Bounds on ground-state correlations in the spinless t–V model on the two-leg ladder at n = 1/4

Spinless fermions move on an infinite one-dimensional lattice with sites A and B in each cell. Each cell's bonds, with the far end's cell offset in brackets, are of two types:
  α (legs): A–A(1), B–B(1)
  β (rungs): A–B
Each site has three bonds.

  H = Σ_bonds [−t T_ij + V n_i n_j],

with T_ij = c†_i c_j + h.c. and n_i = c†_i c_i. Here t = 1 and V = 2. There are n = 1/4 fermions per site, or 1/2 per cell, and e is the ground-state energy per site. What can be proved about ⟨n(A0) n(B0)⟩ and ⟨T(A0,A1)⟩ and about other local means, in any ground state averaged over the translations and point symmetries of H? Sites are named by position, so B1 is site B of cell 1.

Bounds and proved ranges are rounded outwards (lower ends down, upper ends up), and a tiny safety margin can shift even round values. Percentages and ratios come from the printed numbers.

The state's expectation values (moments) have the given density, and obey four more kinds of constraint. Minimizing and maximizing a mean over all symmetric moments that do so is a semidefinite program, whose dual certifies the range.

Positivity: ⟨O†O⟩ ≥ 0 for every O on one bond, and for all linear combinations of the following. Operators are taken from windows: those of radius 0 to 8, counted in bonds, around the site A0 hold 1, 4, 8, 12, …, 28 and 32 sites. The largest supplies c_i. That of radius 6 supplies n_i; c†_i c_j; c_i c_j; ñ_i c_j. Here a pair i, j is a bond; ñ_i = n_i − ½. Adjoints are included. Positivity is also imposed for all O on the sites A0 B0 A1 B1 A2 B2. These involve 506 moments and give e ≥ −0.5225.

Energy: a ground state lies below every trial state. Uncorrelated sites, filled at random, have energy 0.1875. A Hartree–Fock state in a doubled cell (densities that differ by up to 0.09 on equivalent sites) gives e ≤ −0.4943. Matrix-product states of bond dimension 16 and 40 give e ≤ −0.5107 and −0.5110. So the moments' energy is held below −0.5110.

Stationarity: ⟨[H, O]⟩ = 0 for every number-conserving O. A search among O of low degree gave four independent equations with no new moments, raising the bound to −0.5223.

Stability: the state is a ground state of H − μN for some chemical potential μ, so ⟨O†[H − μN, O]⟩ ≥ 0. This is imposed for linear combinations of one-site operators from the window of radius 6. Since μ is unknown, they have to conserve N. For Hermitian O it is the sum rule ⟨[O, [H, O]]⟩ ≥ 0:
  O = n(A0) gives ⟨T(A0,B0)⟩ + 2⟨T(A0,A1)⟩ ≥ 0.

The table has the proved ranges as constraints are added, and then as some are weakened again.
constraints | ⟨n(A0) n(B0)⟩ | ⟨T(A0,A1)⟩ | seconds
single bonds and energy | 0.0000 to 0.1196 | 0.260 to 0.501 | <0.1
positivity and energy | 0.0000 to 0.0203 | 0.292 to 0.379 | 3
+ stationarity | 0.0000 to 0.0184 | 0.293 to 0.378 | 4
+ stability | 0.0000 to 0.0184 | 0.293 to 0.378 | 4
all four, with the mean-field ceiling −0.4943 | 0.0000 to 0.0310 | 0.270 to 0.410 | 3
no energy ceiling | 0.0000 to 0.2501 | −0.001 to 0.446 | 3
no energy ceiling and no stability | 0.0000 to 0.2501 | −0.446 to 0.446 | 3
For ⟨n(A0) n(B0)⟩, stationarity narrows the range by 9.4%. With no ceiling it is 14 times as wide. For ⟨T(A0,A1)⟩, stationarity narrows the range by 2.3%. With no ceiling it is 5.3 times as wide, and there stability cuts 50% of the range.

With all constraints, the proved ranges are these, beside uncertified values.
mean | bonds apart | proved range | best trial state | mean field
⟨T(A0,A1)⟩ | 1 | 0.293 to 0.378 | 0.314 | 0.316
⟨T(A0,B0)⟩ | 1 | 0.338 to 0.496 | 0.480 | 0.500
⟨T(A0,A2)⟩ | 2 | −0.028 to 0.139 | 0.003 | 0.000
⟨T(A0,B1)⟩ | 2 | 0.227 to 0.321 | 0.306 | 0.316
⟨T(A0,B2)⟩ | 3 | −0.024 to 0.042 | 0.005 | 0.000
⟨T(A0,A3)⟩ | 3 | −0.138 to −0.005 | −0.099 | −0.101
⟨T(A0,B3)⟩ | 4 | −0.156 to −0.038 | −0.096 | −0.101
⟨T(A0,A4)⟩ | 4 | −0.094 to 0.056 | −0.002 | 0.000
⟨n(A0) n(B0)⟩ | 1 | 0.0000 to 0.0184 | 0.0003 | 0.0000
⟨n(A0) n(A1)⟩ | 1 | 0.008 to 0.027 | 0.021 | 0.036
⟨n(A0) n(A2)⟩ | 2 | 0.028 to 0.110 | 0.063 | 0.064
⟨n(A0) n(B1)⟩ | 2 | 0.026 to 0.062 | 0.044 | 0.036
⟨n(A0) n(A3)⟩ | 3 | 0.004 to 0.119 | 0.059 | 0.058
⟨n(A0) n(B2)⟩ | 3 | 0.046 to 0.118 | 0.072 | 0.064
⟨n(A0) n(B3)⟩ | 4 | 0.000 to 0.112 | 0.056 | 0.058
⟨n(A0) n(A4)⟩ | 4 | 0.000 to 0.127 | 0.065 | 0.064

The ranges exclude the mean-field value of ⟨T(A0,B0)⟩ and ⟨n(A0) n(A1)⟩. The energy itself is known to 1.6% of the 0.6985 gained over the uncorrelated sites: −0.5223 ≤ e ≤ −0.5110.